Delsarte–Yudin bounds for 6 pure states on ℂP² with the flat-topped repulsion exp(−(r/0.7)³)

N = 6 pure states of a system with 3 levels act as classical particles. Unit vectors x and y have the distance r = √(1 − |⟨x,y⟩|²). The energy E sums exp(−(r/0.7)³) over all 15 pairs, and E₀ is its minimum. Particles may coincide.

Bounds, including those on the energy's second difference in N, are rounded outwards (lower ones down, upper ones up). Gaps and the slack on the trial come from the printed bounds.

Write exp(−(r/0.7)³) as f(t), with t = |⟨x,y⟩|². The zonal polynomials of ℂP² are P₁ = (3t − 1)/2, P₂ = (10t² − 8t + 1)/3, P₃ = (35t³ − 45t² + 15t − 1)/4, P₄ = (126t⁴ − 224t³ + 126t² − 24t + 1)/5, P₅ = (462t⁵ − 1050t⁴ + 840t³ − 280t² + 35t − 1)/6, … By the addition theorem, each structure factor S_k = 1 + (1/3) Σ_pairs P_k(t) is a sum of squares. For h = Σ c_k P_k,
E = 18 c₀ − 3 h(1) + Σ_pairs (f − h) + 3 Σ_(k≥1) c_k S_k,
so E₀ ≥ 18 c₀ − 3 h(1) if h ≤ f and c₁, c₂, … ≥ 0. Numerically f = 0.259 + 0.587 P₁ + 0.274 P₂ − 0.0251 P₃ − 0.0593 P₄ − 0.0226 P₅ − 0.00534 P₆ + … The negative P₃ term rules out h = f.

Linear programs find h, and interval arithmetic proves h ≤ f. The dual optimum (uncertified) gives a particle w partners at each contact point t, and its first negative S_k shows the least degree worth trying next.
degree | t (w) with w ≥ 0.01 | f(t) | lower bound | next S_k ≤ −0.002 (k ≤ 20) | seconds
1 | 0.2 (5) | 0.124 | 1.8625055 | – | 0.03

The best of 300 descents has, numerically, the same distances around every particle. Its pairs lie at t = 1/5 (×15), where f = 0.1242. Its S_k start 0, 0.67, 1.6, 0.65, 0.99, 1.2. Its verified energy gives 1.8625055 ≤ E₀ ≤ 1.8625056. Relative to the upper bound, the gap is under 0.0001% at degree 1.

A short certificate is exactly
h = 0.18892 + 0.3238 P₁,
with h ≤ f proved on 9 subintervals. It has h(1) = 0.51272 against f(1) = 1, so E₀ ≥ 1.862400. Its slack on the trial is 0.000106. From unrounded values, the S_k supply under 0.1% of that. The table shares out the rest, assigning the trial's pairs to the nearest local minimum of f − h.
t | P₁ | f | h | pairs | share of slack
0.2 | −0.2 | 0.12417 | 0.12416 | 15 | over 99.9%
1 | 1 | 1.00000 | 0.51272 | 0 | 0%

The same h gives E₀ ≥ 0.09446N² − 0.25636N for every N.
N | lower | upper
4 | 0.4859 | 0.5213
5 | 1.0797 | 1.1170
6 | 1.862400 | 1.8625056
7 | 2.83402 | 2.84258
8 | 3.9945 | 4.0765
With the best bounds for 6, this puts E₀(7) − 2E₀(6) + E₀(5) between 0.188 and 0.235.